Consistent marginals for the spin-(½, 1) XXZ chain

Each cell n ∈ ℤ has spins aₙ and bₙ of lengths ½ and 1 (ħ = 1), and

H = Σₙ [aˣₙbˣₙ + aʸₙbʸₙ + bˣₙaˣₙ₊₁ + bʸₙaʸₙ₊₁ + 0.25 (aᶻₙbᶻₙ + bᶻₙaᶻₙ₊₁)].

Bound the ground-state energy per cell, e, by requiring a cluster's density matrix to look translation invariant.

Gaps and percentages come from the printed, rounded numbers, unless stated otherwise.

On the consecutive sites b₁, a₂, b₂, a₃, b₃ (written b₁…b₃), sharing each term equally among its copies gives

K = (1/2) (aˣ₂bˣ₂ + aʸ₂bʸ₂ + aˣ₃bˣ₃ + aʸ₃bʸ₃ + bˣ₁aˣ₂ + bʸ₁aʸ₂ + bˣ₂aˣ₃ + bʸ₂aʸ₃) + (1/8) (aᶻ₂bᶻ₂ + aᶻ₃bᶻ₃ + bᶻ₁aᶻ₂ + bᶻ₂aᶻ₃),

whose translates add up to H. The lowest sectors of K begin at −1.26573 for total Sᶻ = 0 (26 states), −1.226 for ±1 (22) and −1.088 for ±2 (13). So e ≥ −1.26573 (bounds are verified and rounded outwards). Averaged over translations, the true state has the same reduced density matrix (marginal) on b₁a₂b₂ and b₂a₃b₃, and minimizing ⟨K⟩ under that condition raises the bound to −1.25649. To see what matters, each row below requires one more operator to have the same mean on all its copies in the cluster. Each was picked for its gain and simplicity, from up to 13 tried at that step.

operator | copies' means in the previous optimal density matrix | e ≥ | part of the full gain so far | lost if only this row is dropped (from unrounded values)
aˣₙbˣₙ + aʸₙbʸₙ | −0.569, −0.632 | −1.26025 | 59% | 7%
(bᶻₙ)² | 0.39, 0.47, 0.37 | −1.25737 | 90% | 6%
bˣₙaˣₙ₊₁ + bʸₙaʸₙ₊₁ | −0.592, −0.589 | −1.25723 | 92% | under 0.1%
{aₙ₊₁·bₙ, bₙ·bₙ₊₁} (anticommutator) | −1.423, −1.406 | −1.25711 | 93% | 8%
bᶻₙaᶻₙ₊₁ | −0.129, −0.134 | −1.25682 | 96% | 0.9%
(bᶻₙ)²aˣₙ₊₁bˣₙ₊₁ + (bᶻₙ)²aʸₙ₊₁bʸₙ₊₁ | −0.226, −0.223 | −1.25668 | 98% | 3%
aᶻₙbᶻₙ | −0.129, −0.132 | −1.25649 | 100% | 2%

The multipliers of these conditions add terms that cancel between translates. Rounded, they give the certificate

K′ = 0.8 (aˣ₂bˣ₂ + aʸ₂bʸ₂) + 0.2 (aˣ₃bˣ₃ + aʸ₃bʸ₃) + 0.5 (bˣ₁aˣ₂ + bʸ₁aʸ₂) + 0.5 (bˣ₂aˣ₃ + bʸ₂aʸ₃) + 0.25 aᶻ₂bᶻ₂ + 0.2 bᶻ₁aᶻ₂ + 0.05 bᶻ₂aᶻ₃ − 0.15 (bᶻ₁)² + 0.2 (bᶻ₂)² − 0.05 (bᶻ₃)² − 0.1 {a₂·b₁, b₁·b₂} + 0.1 {a₃·b₂, b₂·b₃} − 0.2 [(bᶻ₁)²aˣ₂bˣ₂ + (bᶻ₁)²aʸ₂bʸ₂] + 0.2 [(bᶻ₂)²aˣ₃bˣ₃ + (bᶻ₂)²aʸ₃bʸ₃].

The lowest sectors of K′ begin at −1.25709 for total Sᶻ = 0, −1.236 for ±1 and −1.138 for ±2. So e ≥ −1.25709. The last row's −1.25649 uses the multipliers before rounding, in a separate certificate.

Matrix-product states of bond dimension χ give e ≤ −1.206 (χ = 2), −1.217 (χ = 4), −1.218 (χ = 8) and −1.219 (χ = 16 to 32). The best product state found has −1.000, so the correlation energy is about 0.219. The table's three lower bounds impose no condition, equal means for the terms of H, and equal marginals. The gap from the third to −1.219 is given relative to the correlation energy.

best cluster tried of each length | states | no condition | terms of H | marginals | gap | time
b₁a₂b₂ | 18 | −1.289 | −1.289 | −1.289 | 32% | 0.05 s
a₁…b₂ | 36 | −1.330 | −1.289 | −1.289 | 32% | 0.08 s
b₁…b₃ | 108 | −1.26573 | −1.258 | −1.25649 | 17% | 0.1 s
a₁…b₃ | 216 | −1.283 | −1.246 | −1.243 | 11% | 0.2 s
b₁…b₄ | 648 | −1.245 | −1.237 | −1.236 | 7.8% | 2 s

Hence −1.236 ≤ e ≤ −1.219. The lower bound comes from the marginals on b₁…b₄, by a separate certificate that is not printed. On b₁…b₄, operators outside H close 6% of the gap left at −1.237.

uncertified mean | optimum on 5 spins | on 7 | trial state
aˣₙbˣₙ + aʸₙbʸₙ | −0.596 | −0.585 | −0.577
bˣₙaˣₙ₊₁ + bʸₙaʸₙ₊₁ | −0.596 | −0.585 | −0.577
aᶻₙbᶻₙ | −0.130 | −0.130 | −0.130
bᶻₙaᶻₙ₊₁ | −0.130 | −0.130 | −0.130
(bᶻₙ)² | 0.444 | 0.461 | 0.474
{aₙ₊₁·bₙ, bₙ·bₙ₊₁} | −1.414 | −1.360 | −1.322
(bᶻₙ)²aˣₙ₊₁bˣₙ₊₁ + (bᶻₙ)²aʸₙ₊₁bʸₙ₊₁ | −0.225 | −0.236 | −0.246

The optimum has entropy under 0.01 bits on b₁…b₃ but 1.59 on b₁a₂b₂, a drop that no translation-invariant state can have. On b₁…b₄ the drop is 0.74 bits.

With coefficient g on O = aᶻₙbᶻₙ + bᶻₙaᶻₙ₊₁, equal marginals within a₁…b₃ and freshly optimized trial states with χ ≤ 16 give:

g | e ≥ | e ≤ | product state | gap | ⟨O⟩ at the optimum | in the trial state
0.125 | −1.212 | −1.187 | −1.000 | 13% | −0.246 | −0.246
0.25 | −1.243 | −1.219 | −1.000 | 11% | −0.257 | −0.261
0.375 | −1.276 | −1.252 | −1.000 | 9.5% | −0.267 | −0.276
0.5 | −1.310 | −1.288 | −1.000 | 7.6% | −0.278 | −0.292
0.75 | −1.382 | −1.365 | −1.000 | 4.7% | −0.300 | −0.328